Weighted clusters for the spin-1 Heisenberg model on a four-coordinated hexagonal net, J = (1, 1, 1)

Spins 1 sit on an infinite four-coordinated hexagonal net. Its 3D cell has six sites (A1 to A6), and A1(1,1,0) is A1 shifted by (1,1,0) cells. Each cell's twelve bonds form three symmetry classes:
class 1, J₁ = 1: A1–A6, A2–A3, A4–A5 (making dimers)
class 2, J₂ = 1: A1–A1(1,1,0), A2–A2(1,1,0), A3–A3(0,1,0), A4–A4(0,1,0), A5–A5(1,0,0), A6–A6(1,0,0) (making chains)
class 3, J₃ = 1: A1–A2, A3–A4, A5–A6(0,0,1) (making dimers)
H = Σ J Sᵢ·Sⱼ counts each bond once, with ħ = 1. Bound the ground-state energy per site, e.

Bounds are rounded outwards (lower ones down, upper ones up), and a tiny safety margin can shift even round values. Gaps and percentages come from the printed numbers.

Let c₁, c₂, c₃ be the means of ⟨S·S⟩ over each class. Then e = 0.5 c₁ + c₂ + 0.5 c₃. Adding angular momenta shows c₁ + 2c₂ + c₃ ≥ −5 on a four-arm star (A1, A2, A6, A1(1,1,0), A1(−1,−1,0)). Multiplying by 0.5 gives e ≥ −2.5000.

Any state bounds e from above. These repeat a unit along the given cell vectors, perhaps with commuting or disjoint gates on top, so that interval arithmetic can evaluate them on the infinite lattice.
optimized unit | repeated by | e ≤
24 unentangled spins | (2,0,0) (0,2,0) (0,0,1) | −1.8406
24 spins with 48 commuting gates exp(−iθSᶻSᶻ), one a bond, in local axes | (2,0,0) (0,2,0) (0,0,1) | −2.0950
two 10-site and one 4-site cluster | (2,0,0) (0,2,0) (0,0,1) | −2.0061
two 10-site and one 4-site cluster joined by six 3-site and three 2-site gates | (2,0,0) (0,2,0) (0,0,1) | −2.1000

For Anderson's cluster bound, spread one cell's total couplings, 3 for c₁, 6 for c₂ and 3 for c₃, over the matching terms in a cluster, to make an operator W. Averaged over its symmetry copies, ⟨W⟩ = 6e in the ground state, so e ≥ λ/6 for its lowest eigenvalue λ. The weights can be tuned, and other terms added with weights that cancel over equivalent places, since neither changes that average. These are five of 34 clusters tried with tuned weights, each the best trade-off of bound and simplicity in its size range, except IV, picked as a weaker contrast:
I, A1 with its four neighbours: A1, A6, A2, A1(1,1,0), A1(−1,−1,0)
II, A1 with its four neighbours and two further sites: A1, A6, A2, A1(1,1,0), A1(−1,−1,0), A1(2,2,0), A1(−2,−2,0)
III, a class-1 bond with its six neighbours: A1, A6, A2, A5(0,0,−1), A6(1,0,0), A6(−1,0,0), A1(1,1,0), A1(−1,−1,0)
IV, a class-3 bond with two of its six neighbours and four further sites: A1, A2, A3, A6, A3(0,1,0), A3(0,−1,0), A6(1,0,0), A6(−1,0,0)
V, a class-2 bond with its six neighbours and two further sites: A1, A1(1,1,0), A2, A2(1,1,0), A6, A6(1,1,0), A1(−1,−1,0), A1(2,2,0), A2(−1,−1,0), A2(2,2,0)

The table has certified lower bounds on e, with the number of free weights in brackets. The gap is from a row's best bound to the best trial state's energy, relative to that energy's magnitude, 2.1000.
cluster | sites | bonds by class | equal weights | tuned weights | added pair terms | added four-site terms | gap | seconds
I | 5 | 1+2+1 | −2.5001 | none free | none free | none free | 19% | <0.1
II | 7 | 1+4+1 | −2.7344 | −2.5001 (1) | −2.5001 (4) | none free | 19% | 0.2
III | 8 | 1+4+2 | −2.5001 | none free | none free | none free | 19% | <0.1
IV | 8 | 2+4+1 | −2.7673 | none free | none free | none free | 32% | <0.1
V | 10 | 2+6+4 | −2.6188 | −2.4800 (4) | −2.4611 (22) | not run | 17% | 25
On V, tuned weights close 27% of the gap from −2.6188 and added pair terms 3.6%. The 7 sites of II beat the 8 of IV by 0.2672.

Number the sites of I from 1 to 5. Equal weights put 3 for c₁ on 1–2; 3 for c₂ on 1–4, 1–5; 3 for c₃ on 1–3. For total Sᶻ = 1, 2, 3, 4, 5, W's lowest levels are −15.0000, −15.0000, −15.0000, −3.0000, 12.0000, and no other sector goes below the least of them. Interval Cholesky factorization proves W ≥ −15.0001, so e ≥ −2.5001.

The best lower bound is the table's entry for V with added pair terms, whose certificate isn't printed. So −2.4611 ≤ e ≤ −2.1000, which is 0.2594 to 0.6205 below the unentangled state's −1.8406.
uncertified mean | optimum of cluster V | best trial state | difference × coefficient in e
c₁ | −1.2086 | −0.9235 | 0.1426
c₂ | −1.2377 | −1.1019 | 0.1358
c₃ | −1.2381 | −1.0727 | 0.0827
The last column adds up to 0.3611, which is cluster V's gap.

Reusing cluster I, without added terms, at other values of J₃ gives these bounds, beside its uncertified means:
J₃ | e ≥ | c₁ | c₂ | c₃
0.25 | −2.0959 | −1.33 | −1.33 | −0.86
0.5 | −2.2140 | −1.31 | −1.31 | −1.02
0.75 | −2.3499 | −1.28 | −1.28 | −1.15
1.25 | −2.6616 | −1.22 | −1.22 | −1.33
1.5 | −2.8323 | −1.19 | −1.19 | −1.40
2 | −3.1954 | −1.13 | −1.13 | −1.50
Used as a trial state at another J₃, the original ground state has energy e + (0.5 c₃)(J₃ − 1), which can't be below that row's bound. Since e ≤ −2.1000, J₃ = 0.25 gives c₃ ≤ (−2.0959 + 2.1000)/(−0.375) ≤ −0.010.